The zero-point energy of springs on an open chain of six sites

Each site has a position x and a momentum p = −i∂/∂x. Enclose the lowest eigenvalue E₀ of
  (a) 2H = Σ pᵢ² + 4x₁² + 4x₂² + x₃² + x₄² + 4x₅² + 4x₆² + 3(x₁ − x₂)² + 3(x₂ − x₃)² + (x₃ − x₄)² + 3(x₄ − x₅)² + 3(x₅ − x₆)²
  (b) 2H = Σ pᵢ² + 4x₁² + 4x₂² + 2x₃² + 2x₄² + 2x₅² + 2x₆² + 4(x₁ − x₂)² + 2(x₂ − x₃)² + 3(x₃ − x₄)² + 4(x₄ − x₅)² + 2(x₅ − x₆)²

Bounds are rounded outwards (lower ones down, upper ones up), and the rounded matrix W has its diagonal lowered where the proof needs it. Percentages come from the rounded numbers as printed.

(a) The potential is xᵀKx/2, with K = [[7, −3, 0, 0, 0, 0], [−3, 10, −3, 0, 0, 0], [0, −3, 5, −1, 0, 0], [0, 0, −1, 5, −3, 0], [0, 0, 0, −3, 10, −3], [0, 0, 0, 0, −3, 7]]. Dropping the springs gives E₀ ≥ 5, and a product of Gaussians gives E₀ ≤ ½Σ√Kᵢᵢ = √5 + √7 + √10 ≤ 8.0441. The exact answer is ½ tr √K, so let W be a rounded, symmetric √K. With A = ∇ + Wx and R = K − W², 2H = A†·A + ΣWᵢᵢ + xᵀRx. If R is diagonally dominant then R ⪰ 0, and ½ tr W is a lower bound. The energy of the state exp(−xᵀWx/2) exceeds that by ¼ tr(RW⁻¹), which is at most (tr R)/(4w) if W ⪰ w > 0.

Keeping only the diagonal and the bonds, take W = [[2.4, −0.5, 0, 0, 0, 0], [−0.5, 2.9, −0.6, 0, 0, 0], [0, −0.6, 1.9, −0.2, 0, 0], [0, 0, −0.2, 1.9, −0.6, 0], [0, 0, 0, −0.6, 2.9, −0.5], [0, 0, 0, 0, −0.5, 2.4]].
Then R = [[0.99, −0.35, −0.3, 0, 0, 0], [−0.35, 0.98, −0.12, −0.12, 0, 0], [−0.3, −0.12, 0.99, −0.24, −0.12, 0], [0, −0.12, −0.24, 0.99, −0.12, −0.3], [0, 0, −0.12, −0.12, 0.98, −0.35], [0, 0, 0, −0.3, −0.35, 0.99]], whose diagonal dominates by 0.34, 0.39, 0.21, 0.21, 0.39, 0.34. So E₀ ≥ 7.2. Gershgorin's discs give w = 1.1, and E₀ ≤ 7.2 + 5.92/(4·1.1) = 94/11 ≤ 8.5455, which does not improve on the earlier upper bound.

Take W = [[2.56, −0.54, −0.06, 0, 0, 0], [−0.54, 3.04, −0.58, −0.02, 0, 0], [−0.06, −0.58, 2.1, −0.24, −0.02, 0], [0, −0.02, −0.24, 2.1, −0.58, −0.06], [0, 0, −0.02, −0.58, 3.04, −0.54], [0, 0, 0, −0.06, −0.54, 2.56]].
Then R = [[0.1512, −0.0108, −0.0336, −0.0252, −0.0012, 0], [−0.0108, 0.13, −0.056, −0.0364, −0.0232, −0.0012], [−0.0336, −0.056, 0.192, −0.0152, −0.0364, −0.0252], [−0.0252, −0.0364, −0.0152, 0.192, −0.056, −0.0336], [−0.0012, −0.0232, −0.0364, −0.056, 0.13, −0.0108], [0, −0.0012, −0.0252, −0.0336, −0.0108, 0.1512]], whose diagonal dominates by 0.0804, 0.0024, 0.0256, 0.0256, 0.0024, 0.0804. So E₀ ≥ 7.7. Gershgorin's discs give w = 1.2, and E₀ ≤ 7.7 + 0.9464/(4·1.2) ≤ 7.8972.

Hence 7.7 ≤ E₀ ≤ 7.8972, a gap of 6.8% of the upper bound on what the springs add (7.8972 − 5 = 2.8972). Numerically (uncertified) E₀ ≈ 7.7938, so the upper bound has 52% of the slack.

(b) Now K = [[8, −4, 0, 0, 0, 0], [−4, 10, −2, 0, 0, 0], [0, −2, 7, −3, 0, 0], [0, 0, −3, 9, −4, 0], [0, 0, 0, −4, 8, −2], [0, 0, 0, 0, −2, 4]]. Without springs, E₀ ≥ 2 + 2√2 ≥ 4.8284, and a product of Gaussians gives E₀ ≤ ½Σ√Kᵢᵢ = 5/2 + 2√2 + √7/2 + √10/2 ≤ 8.2325.

Keeping only the diagonal and the bonds, take W = [[2.6, −0.7, 0, 0, 0, 0], [−0.7, 2.9, −0.4, 0, 0, 0], [0, −0.4, 2.3, −0.6, 0, 0], [0, 0, −0.6, 2.6, −0.7, 0], [0, 0, 0, −0.7, 2.4, −0.4], [0, 0, 0, 0, −0.4, 1.8]].
Then R = [[0.75, −0.15, −0.28, 0, 0, 0], [−0.15, 0.94, 0.08, −0.24, 0, 0], [−0.28, 0.08, 1.19, −0.06, −0.42, 0], [0, −0.24, −0.06, 1.39, −0.5, −0.28], [0, 0, −0.42, −0.5, 1.59, −0.32], [0, 0, 0, −0.28, −0.32, 0.6]], whose diagonal dominates by 0.32, 0.47, 0.35, 0.31, 0.35, 0. So E₀ ≥ 7.3. Gershgorin's discs give w = 1.3, and E₀ ≤ 7.3 + 6.46/(4·1.3) = 2221/260 ≤ 8.5424, which does not improve on the earlier upper bound.

Take W = [[2.7, −0.7, −0.05, 0, 0, 0], [−0.7, 3, −0.35, −0.05, 0, 0], [−0.05, −0.35, 2.4, −0.55, −0.1, 0], [0, −0.05, −0.55, 2.7, −0.75, −0.05], [0, 0, −0.1, −0.75, 2.6, −0.45], [0, 0, 0, −0.05, −0.45, 1.85]].
Then R = [[0.2175, −0.0275, 0.01, −0.0625, −0.005, 0], [−0.0275, 0.385, −0.1725, 0.0925, −0.0725, −0.0025], [0.01, −0.1725, 0.8025, −0.2875, 0.0875, −0.0725], [−0.0625, 0.0925, −0.2875, 0.84, −0.1025, −0.11], [−0.005, −0.0725, 0.0875, −0.1025, 0.465, −0.035], [0, −0.0025, −0.0725, −0.11, −0.035, 0.3725]], whose diagonal dominates by 0.1125, 0.0175, 0.1725, 0.185, 0.1625, 0.1525. So E₀ ≥ 7.625. Gershgorin's discs give w = 1.3, and E₀ ≤ 7.625 + 3.0825/(4·1.3) ≤ 8.2178.

Hence 7.625 ≤ E₀ ≤ 8.2178, a gap of 17% of the upper bound on what the springs add (8.2178 − 4.8284 = 3.3894). Numerically E₀ ≈ 7.9279, so the lower bound has 51% of the slack.